The anatomy of a DQG certificate for AlCl₂⁻, (6e, 6o)

The model geometry is C2v, with these bond lengths in Å: each Al–Cl 2.27. Angle: Cl1–Al–Cl2 99°. H is the Coulomb Hamiltonian of 6 electrons in the 6 natural orbitals of a ¹A₁ CASSCF/cc-pVDZ solution, with 21 inner orbitals (10 a₁, 2 a₂, 2 b₁, 7 b₂) kept full. This finite model is defined by its integrals in double precision, and its lower bounds say nothing about the continuum.

Orbitals (C2v labels; main atomic weights; outer means beyond the valence shells):
1 (b₁): π(Al–Cl); Cl 3p 94%
2 (b₂): σ(Al–Cl); Cl 3p 86%, Al 3p 12%
3 (a₁): on Al; Al 3s 71%, Al 3p 24%
4 (b₁): Al 3pπ
5 (b₂): on Al; Al 3p 72%, Cl 3p 8%, non-valence 15%
6 (a₁): partly outer

The determinant Φ with occupations |222000⟩ lies at −1161.0924 hartree. E is H's lowest singlet eigenvalue, in millihartree (mEh) from there, and −E will be called the correlation energy. Which spin and symmetry blocks of the D, Q and G conditions carry the lower bound, and which squares hold its slack?

Energy bounds are rounded outwards (lower ones down, upper ones up). The gaps and percentages that follow come from the printed numbers, except the channels' shares in Φ and Ψ, which are rounded to add up to 100%.

⟨H⟩ is linear in the one- and two-electron density matrices (the moments), so its minimum under conditions that every state obeys is a lower bound, here certified in interval arithmetic. The minimizing moments are called the optimum. With annihilators a, occupations n = a†a and their total N, ⟨B†B⟩ ≥ 0 for any linear combination B of monomials aa (D), a†a† (Q) or a†a (G). For aaa (T1) or a†aa (T2), the three-electron terms cancel in ⟨B†B + BB†⟩ ≥ 0. T2′ is ⟨B†B + CC†⟩ ≥ 0, where C is of type a†aa and B adds single annihilators to it. The moments are spin-invariant, and obey the sum rules ⟨X(N − 6)⟩ = ⟨XS_z⟩ = 0 for X = 1 or a†a. So the 6 electrons form 6 singlet and 9 triplet pairs, as do the 6 holes. The singlet operators are P(p,q) = (a_p↑a_q↓ + a_q↑a_p↓)/√2, P(p,p) = a_p↑a_p↓ and C(p,q) = (a†_p↑a_q↑ + a†_p↓a_q↓)/√2, and the triplets are represented by R(p,q) = a_p↑a_q↑ and M(p,q) = a†_p↑a_q↓. Each condition thus splits into a singlet and a triplet channel, which are matrices with a row for each operator.

Full CI (55 ¹A₁ functions) gives a state Ψ with the leading weights |222000⟩ 0.943, |220200⟩ 0.037, |220020⟩ 0.013, |220002⟩ 0.0054, |211011⟩ 0.00057, |121101⟩ 0.00047 and occupations 1.999, 1.999, 1.888, 0.074, 0.028, 0.012. Ψ proves E ≤ −32.3772 and is numerically exact, so a lower bound's gap to that is its own slack. DQG gives E ≥ −32.592 in 0.1 s, a gap of 0.2148 mEh, or 0.66% of the correlation energy.

The multipliers found write H − L = Σ w B†B, with L the bound and w ≥ 0 in mEh, up to the sum rules and the spin average. So in Φ the squares add up to −L = 32.592 mEh. These are the largest, with the leading terms of each normalized B (all such details are uncertified).
block | terms of B that annihilate Φ | its other terms | w | ⟨B†B⟩ in Φ | product
D singlet A₁ | 0.83 P(5,5) + 0.38 P(4,4) + 0.34 P(6,6) + … | 0.20 P(3,3) + … | 347 | 0.040 | 13.9
G triplet B₁ | 0.84 M(3,4) − 0.39 M(1,6) − 0.31 M(4,6) + … | −0.17 M(4,3) | 199 | 0.027 | 5.37
D singlet A₁ | 0.87 P(4,4) − 0.46 P(5,5) + … | 0.12 P(3,3) + … | 156 | 0.015 | 2.34
G singlet A₁ | 0.80 C(2,5) − 0.44 C(3,6) − 0.29 C(1,4) + … | 0.13 C(3,3) − 0.10 C(1,1) − 0.06 C(6,3) + 0.03 C(5,2) − 0.03 C(2,2) + … | 432 | 0.0047 | 2.03
That is 73% of the sum.

In Ψ they add up to the gap, and the bound would be exact if every B annihilated Ψ. These are the largest there.
block | terms of B that annihilate Φ | its other terms | w | ⟨B†B⟩ in Ψ | product
G triplet B₂ | 0.70 M(2,3) − 0.51 M(2,6) − 0.44 M(5,6) + … | none above 0.01 | 388 | 0.000071 | 0.0275
G singlet A₁ | 0.80 C(2,5) − 0.44 C(3,6) − 0.29 C(1,4) + … | 0.13 C(3,3) − 0.10 C(1,1) − 0.06 C(6,3) + 0.03 C(5,2) − 0.03 C(2,2) + … | 432 | 0.000048 | 0.0207
G triplet B₂ | 0.67 M(2,6) − 0.50 M(5,6) − 0.44 M(3,5) + … | 0.06 M(5,3) − 0.01 M(6,2) | 145 | 0.00010 | 0.0145
Q singlet A₁ | 0.94 P†(2,2) + 0.26 P†(1,1) − 0.19 P†(2,5) + … | 0.02 P†(5,5) + 0.01 P†(6,6) + … | 313 | 0.000037 | 0.0116
That is 35% of the sum.

Each channel's share of those two sums, over all its squares before rounding, and the bound without it:
channel | rows | in Φ | in Ψ | E ≥ without it | factor on the gap
D singlet | 21 | 50% | 17% | −36.63 | ×19.8
D triplet | 15 | < 1% | 2% | −32.596 | ×1.02
Q singlet | 21 | 1% | 9% | −32.801 | ×1.97
Q triplet | 15 | < 1% | 1% | −32.672 | ×1.37
G singlet | 36 | 20% | 29% | −37.16 | ×22.3
G triplet | 36 | 29% | 42% | −32.946 | ×2.65

Without the G singlet, the optimum violates G, for example on orbitals 1 [π(Al–Cl)], 3 [on Al], 4 [Al 3pπ] and 6 [partly outer]. Take B₁ = a†₄↑a₃↑, B₂ = a†₃↓a₄↓ and B₃ = a†₁↑a₆↑.
rounded mean of | Ψ | optimum
B₁†B₁ = n₃↑(1−n₄↑) = n₃↑ − n₃↑n₄↑ | 0.944 | 0.945
B₂†B₂ = (1−n₃↓)n₄↓ = n₄↓ − n₃↓n₄↓ | 0.037 | 0.037
B₃†B₃ = (1−n₁↑)n₆↑ = n₆↑ − n₁↑n₆↑ | 0.000 | 0.002
B₁†B₂ = a†₃↑a₄↑a†₃↓a₄↓ = a†₃↑a†₃↓a₄↓a₄↑ | −0.186 | −0.187
B₁†B₃ = a†₃↑a₄↑a†₁↑a₆↑ = −a†₁↑a†₃↑a₆↑a₄↑ | 0.012 | 0.044
B₂†B₃ = a†₄↓a₃↓a†₁↑a₆↑ = −a†₁↑a†₄↓a₆↑a₃↓ | −0.002 | 0.001
For B = B₁ + 4B₂ − 4B₃, the last column gives ⟨B†B⟩ = 0.945 + 16×0.037 + 16×0.002 − 8×0.187 − 8×0.044 − 32×0.001 = −0.311, against 0.016 in Ψ.

Without the D singlet, the optimum violates D, for example on orbitals 3 [on Al], 4 [Al 3pπ] and 5 [on Al]. Take B₁ = a₃↓a₃↑, B₂ = a₄↓a₄↑ and B₃ = a₅↓a₅↑.
rounded mean of | Ψ | optimum
B₁†B₁ = n₃↑n₃↓ | 0.943 | 0.930
B₂†B₂ = n₄↑n₄↓ | 0.037 | 0.040
B₃†B₃ = n₅↑n₅↓ | 0.014 | 0.008
B₁†B₂ = a†₃↑a†₃↓a₄↓a₄↑ | −0.186 | −0.203
B₁†B₃ = a†₃↑a†₃↓a₅↓a₅↑ | −0.113 | −0.129
B₂†B₃ = a†₄↑a†₄↓a₅↓a₅↑ | 0.022 | −0.022
For B = B₁ + 2B₂ + 2B₃, the last column gives ⟨B†B⟩ = 0.930 + 4×0.040 + 4×0.008 − 4×0.203 − 4×0.129 − 8×0.022 = −0.382, against 0.127 in Ψ.

Without the G triplet, the optimum violates G, for example on orbitals 1 [π(Al–Cl)], 3 [on Al], 4 [Al 3pπ] and 6 [partly outer]. Take B₁ = a†₄↑a₃↓, B₂ = a†₃↑a₄↓ and B₃ = a†₁↑a₆↓.
rounded mean of | Ψ | optimum
B₁†B₁ = n₃↓(1−n₄↑) = n₃↓ − n₃↓n₄↑ | 0.9435 | 0.9439
B₂†B₂ = (1−n₃↑)n₄↓ = n₄↓ − n₃↑n₄↓ | 0.0367 | 0.0366
B₃†B₃ = (1−n₁↑)n₆↓ = n₆↓ − n₁↑n₆↓ | 0.0000 | 0.0005
B₁†B₂ = a†₃↓a₄↑a†₃↑a₄↓ = −a†₃↑a†₃↓a₄↓a₄↑ | 0.1860 | 0.1860
B₁†B₃ = a†₃↓a₄↑a†₁↑a₆↓ = −a†₁↑a†₃↓a₆↓a₄↑ | 0.0031 | −0.0021
B₂†B₃ = a†₄↓a₃↑a†₁↑a₆↓ = −a†₁↑a†₄↓a₆↓a₃↑ | 0.0006 | 0.0009
For B = B₁ − 5B₂ + 4B₃, the last column gives ⟨B†B⟩ = 0.9439 + 25×0.0366 + 16×0.0005 − 10×0.1860 − 8×0.0021 − 40×0.0009 = −0.0459, against 0.0018 in Ψ.

Without the Q singlet, the optimum violates Q, for example on orbitals 2 [σ(Al–Cl)] and 5 [on Al]. Take B₁ = a†₅↑a†₅↓ and B₂ = a†₂↑a†₂↓.
rounded mean of | Ψ | optimum
B₁†B₁ = (1−n₅↑)(1−n₅↓) = 1 − n₅↑ − n₅↓ + n₅↑n₅↓ | 0.98549 | 0.98546
B₂†B₂ = (1−n₂↑)(1−n₂↓) = 1 − n₂↑ − n₂↓ + n₂↑n₂↓ | 0.00023 | 0.00005
B₁†B₂ = a₅↓a₅↑a†₂↑a†₂↓ = a†₂↑a†₂↓a₅↓a₅↑ | −0.01414 | −0.01816
In the last column the cross term's size exceeds the Cauchy–Schwarz limit √(0.98546×0.00005) = 0.00702. For B = B₁ + 35B₂, ⟨B†B⟩ = 0.98546 + 1225×0.00005 − 70×0.01816 = −0.22449, against 0.27744 in Ψ.

Without the Q triplet, the optimum violates Q, for example on orbitals 1 [π(Al–Cl)] and 2 [σ(Al–Cl)]. For B = a†₁↑a†₂↑, B†B = (1−n₁↑)(1−n₂↑) = 1 − n₁↑ − n₂↑ + n₁↑n₂↑ has the mean 0.0001 in Ψ, but −0.0008 in that optimum.

Dropping a single symmetry block of G gives these lower bounds, and factors on the gap.
symmetry | rows | singlet | triplet
A₁ | 12 | −34.180 (×8.39) | −32.700 (×1.50)
A₂ | 8 | −32.603 (×1.05) | −32.604 (×1.06)
B₁ | 8 | −32.666 (×1.34) | −32.666 (×1.34)
B₂ | 8 | −32.631 (×1.18) | −32.664 (×1.34)

Adding three-index channels to DQG, one at a time:
added | rows | E ≥ | gap closed | seconds
T1 doublet | 70 | −32.4932 | 46% | 0.1
T1 quartet | 20 | −32.589 | 1.4% | 0.09
T2′ doublet | 222 | −32.3802 | 99% | 0.3
T2′ quartet | 90 | −32.4331 | 74% | 0.1
all four | 402 | −32.3802 | 99% | 0.4